A sum of squares for a compass model on an infinite decorated chain of three sites per cell

Each site has a spin ½ with Pauli matrices X, Y, Z, and a string is a product of these. H is the sum of h over all shifts of the site numbers by multiples of 3. Enclose the ground-state energy per cell, e₀, for
  (a) h = Y₁Y₂ − 3X₁X₃ + Z₂Z₃ − X₂X₅
  (b) h = −Z₁Z₂ − X₁X₃ − Y₂Y₃ − X₂X₅
  (c) h = −Y₁Y₂ + 2Z₁Z₃ − X₂X₃ − Z₂Z₅

Bounds are rounded outwards (lower ones down, upper ones up). Unless stated otherwise, percentages come from the rounded numbers as printed.

(a) Giving each term its own lowest eigenvalue, e₀ ≥ −6. The aim is to write the energy as a constant plus squares A†A, whose means cannot be negative. H is unchanged by shifts. Average the ground state over them, and write ≃ between operators that then have equal means. In A†A, two strings with real coefficients leave a cross term only if they commute, and a relative factor i reverses that. Take
  A₁ = 5 − 4X₂X₅ + Y₄Y₅ − X₄X₆ + Z₅Z₆ − iY₁Z₂X₅ + iY₂Z₃X₅
    A₁†A₁ = 46 − 40X₂X₅ + 10Y₄Y₅ − 10X₄X₆ + 10Z₅Z₆ + 8X₂X₄X₅X₆ + 8Y₁Y₂ + 8Z₂Z₃ − 2Y₁Z₂Y₄Z₅ + 2Y₂Z₃Y₄Z₅ + 2Y₁Z₂Y₅Z₆ − 2Y₂Z₃Y₅Z₆ ≃ 46 − 40X₂X₅ + 18Y₁Y₂ − 10X₁X₃ + 18Z₂Z₃ + 8X₂X₄X₅X₆ − 2Y₁Z₂Y₄Z₅ + 2Y₂Z₃Y₄Z₅ + 2Y₁Z₂Y₅Z₆ − 2Y₂Z₃Y₅Z₆
  A₂ = 11 + 2Y₁Y₂ − 10X₁X₃ + 2Z₂Z₃ + iX₂Y₄Z₅ − iZ₄Y₅X₆ − iX₂Y₅Z₆ + iX₄Z₅Y₆
    A₂†A₂ = 233 + 44Y₁Y₂ − 220X₁X₃ + 44Z₂Z₃ + 4Y₁Z₂Y₄Z₅ − 4Y₁Z₂Y₅Z₆ − 4Y₂Z₃Y₄Z₅ + 4Y₂Z₃Y₅Z₆ − 4X₂X₄X₅X₆
Let W = 2A₁†A₁ + A₂†A₂, and compare it with the energy term by term:
operator | coefficient in W | in 80h
Y₁Y₂ | 2·18 + 44 = 80 | 80
X₁X₃ | 2·(−10) − 220 = −240 | −240
Z₂Z₃ | 2·18 + 44 = 80 | 80
X₂X₅ | 2·(−40) = −80 | −80
X₂X₄X₅X₆ | 2·8 − 4 = 12 | 0
Y₁Z₂Y₄Z₅ | 2·(−2) + 4 = 0 | 0
Y₂Z₃Y₄Z₅ | 2·2 − 4 = 0 | 0
Y₁Z₂Y₅Z₆ | 2·2 − 4 = 0 | 0
Y₂Z₃Y₅Z₆ | 2·(−2) + 4 = 0 | 0
1 | 2·46 + 233 = 325 | 0
So 80h ≃ W − 325 − 12X₂X₄X₅X₆. As ⟨W⟩ ≥ 0 and no string's mean exceeds 1 in size, e₀ ≥ (−325 − 12)/80 = −4.2125.

For an upper bound, take the state (unnormalized, with Z = 1 on ↑), repeated every three sites:
  5|↑↑↓⟩ − |↑↓↑⟩ + 4|↑↓↓⟩ + 4|↓↑↑⟩ − |↓↑↓⟩ + 5|↓↓↑⟩ on sites 1, 2 and 3, with ⟨X₂⟩ = ⟨X₁X₃⟩ = 20/21, ⟨Y₁Y₂⟩ = −4/21, ⟨Z₂Z₃⟩ = −5/21
A term's mean is the product of its parts' means in the blocks. This gives ⟨h⟩ = −4/21 − 3·(20/21) − 5/21 − (20/21)·(20/21) = −1849/441 ≤ −4.1927.

Hence −4.2125 ≤ e₀ ≤ −4.1927, a gap of 0.47% of the trial energy's depth below the spectrum's mean (at 0). A ring of 12 sites gives −4.198 (uncertified). Of the unrounded lower bound's slack in that ring, in shares rounded to add up, the squares in turn hold 19%, 41%, and the leftover terms 40%.

(b) Term by term, e₀ ≥ −4. Average as before. Take
  A₁ = 3 − 5Z₄Z₅ − 5Y₅Y₆ + iZ₁Y₂X₅ − iZ₂Y₃X₅ + 5iY₄Z₅X₆ − 4iX₄Y₅Z₆
    A₁†A₁ = 102 − 30Z₄Z₅ − 30Y₅Y₆ + 10Z₁Y₂Z₄Y₅ − 10Z₂Y₃Z₄Y₅ − 90X₄X₆ − 10Z₁Y₂Z₅Y₆ + 10Z₂Y₃Z₅Y₆ ≃ 102 − 30Z₁Z₂ − 30Y₂Y₃ + 10Z₁Y₂Z₄Y₅ − 10Z₂Y₃Z₄Y₅ − 90X₁X₃ − 10Z₁Y₂Z₅Y₆ + 10Z₂Y₃Z₅Y₆
  A₂ = 3 − 3X₂X₅ − Z₄Z₅ − Y₅Y₆ − iZ₁Y₂X₅ + iZ₂Y₃X₅
    A₂†A₂ = 22 − 18X₂X₅ − 6Z₄Z₅ − 6Y₅Y₆ − 6Z₁Z₂ − 6Y₂Y₃ − 2Z₁Y₂Z₄Y₅ + 2Z₂Y₃Z₄Y₅ + 2Z₁Y₂Z₅Y₆ − 2Z₂Y₃Z₅Y₆ ≃ 22 − 18X₂X₅ − 12Z₁Z₂ − 12Y₂Y₃ − 2Z₁Y₂Z₄Y₅ + 2Z₂Y₃Z₄Y₅ + 2Z₁Y₂Z₅Y₆ − 2Z₂Y₃Z₅Y₆
Let W = A₁†A₁ + 5A₂†A₂:
operator | in W | in 90h
Z₁Z₂ | −30 + 5·(−12) = −90 | −90
X₁X₃ | −90 | −90
Y₂Y₃ | −30 + 5·(−12) = −90 | −90
X₂X₅ | 5·(−18) = −90 | −90
Z₁Y₂Z₄Y₅ | 10 + 5·(−2) = 0 | 0
Z₂Y₃Z₄Y₅ | −10 + 5·2 = 0 | 0
Z₁Y₂Z₅Y₆ | −10 + 5·2 = 0 | 0
Z₂Y₃Z₅Y₆ | 10 + 5·(−2) = 0 | 0
1 | 102 + 5·22 = 212 | 0
So 90h ≃ W − 212. As ⟨W⟩ ≥ 0, e₀ ≥ −106/45 ≥ −2.3556.

For an upper bound, take the state, repeated every three sites:
  4|↑↑↑⟩ + 3|↑↑↓⟩ − 2|↑↓↑⟩ − 3|↑↓↓⟩ + 3|↓↑↑⟩ + 2|↓↑↓⟩ − 3|↓↓↑⟩ − 4|↓↓↓⟩ on sites 1, 2 and 3, with ⟨X₂⟩ = −17/19, ⟨X₁X₃⟩ = 17/19, ⟨Z₁Z₂⟩ = ⟨Y₂Y₃⟩ = 6/19
This gives ⟨h⟩ = −6/19 − 17/19 − 6/19 − (−17/19)·(−17/19) = −840/361 ≤ −2.3268.

Hence −2.3556 ≤ e₀ ≤ −2.3268, a gap of 1.2% of the trial energy's depth below the spectrum's mean (at 0). A ring of 12 sites gives −2.332. The squares hold 89%, 11%.

(c) Term by term, e₀ ≥ −5. Average as before. Take
  A₁ = 10 − 9Z₂Z₅ − 3Y₄Y₅ + Z₄Z₆ − 3X₅X₆ − 2iY₁X₂Z₅ + 2iY₂X₃Z₅
    A₁†A₁ = 208 − 180Z₂Z₅ − 60Y₄Y₅ + 20Z₄Z₆ − 60X₅X₆ − 18Z₂Z₄Z₅Z₆ − 36Y₁Y₂ − 36X₂X₃ − 12Y₁X₂Y₄X₅ + 12Y₂X₃Y₄X₅ + 12Y₁X₂Y₅X₆ − 12Y₂X₃Y₅X₆ ≃ 208 − 180Z₂Z₅ − 96Y₁Y₂ + 20Z₁Z₃ − 96X₂X₃ − 18Z₂Z₄Z₅Z₆ − 12Y₁X₂Y₄X₅ + 12Y₂X₃Y₄X₅ + 12Y₁X₂Y₅X₆ − 12Y₂X₃Y₅X₆
  A₂ = 7 − 2Y₁Y₂ + 7Z₁Z₃ − 2X₂X₃ + iZ₂Y₄X₅ − iZ₂Y₅X₆ + iX₄Y₅Z₆ − iZ₄X₅Y₆
    A₂†A₂ = 110 − 28Y₁Y₂ + 98Z₁Z₃ − 28X₂X₃ + 4Y₁X₂Y₄X₅ − 4Y₁X₂Y₅X₆ − 4Y₂X₃Y₄X₅ + 4Y₂X₃Y₅X₆ + 4Z₂Z₄Z₅Z₆
Let W = A₁†A₁ + 3A₂†A₂:
operator | in W | in 180h
Y₁Y₂ | −96 + 3·(−28) = −180 | −180
Z₁Z₃ | 20 + 3·98 = 314 | 360
X₂X₃ | −96 + 3·(−28) = −180 | −180
Z₂Z₅ | −180 | −180
Z₂Z₄Z₅Z₆ | −18 + 3·4 = −6 | 0
Y₁X₂Y₄X₅ | −12 + 3·4 = 0 | 0
Y₂X₃Y₄X₅ | 12 + 3·(−4) = 0 | 0
Y₁X₂Y₅X₆ | 12 + 3·(−4) = 0 | 0
Y₂X₃Y₅X₆ | −12 + 3·4 = 0 | 0
1 | 208 + 3·110 = 538 | 0
So 180h ≃ W − 538 + 46Z₁Z₃ + 6Z₂Z₄Z₅Z₆. Thus e₀ ≥ (−538 − 46 − 6)/180 = −59/18 ≥ −3.2778.

For an upper bound, take the state, repeated every three sites:
  3|↑↑↓⟩ − 5|↓↑↑⟩ − |↓↓↓⟩ on sites 1, 2 and 3, with ⟨Z₂⟩ = 33/35, ⟨Y₁Y₂⟩ = 6/35, ⟨Z₁Z₃⟩ = −33/35, ⟨X₂X₃⟩ = 2/7
This gives ⟨h⟩ = −6/35 + 2·(−33/35) − 2/7 − (33/35)·(33/35) = −3959/1225 ≤ −3.2318.

Hence −3.2778 ≤ e₀ ≤ −3.2318, a gap of 1.4% of the trial energy's depth below the spectrum's mean (at 0). A ring of 12 sites gives −3.247. The squares hold 15%, 27%, and the leftover terms 58%.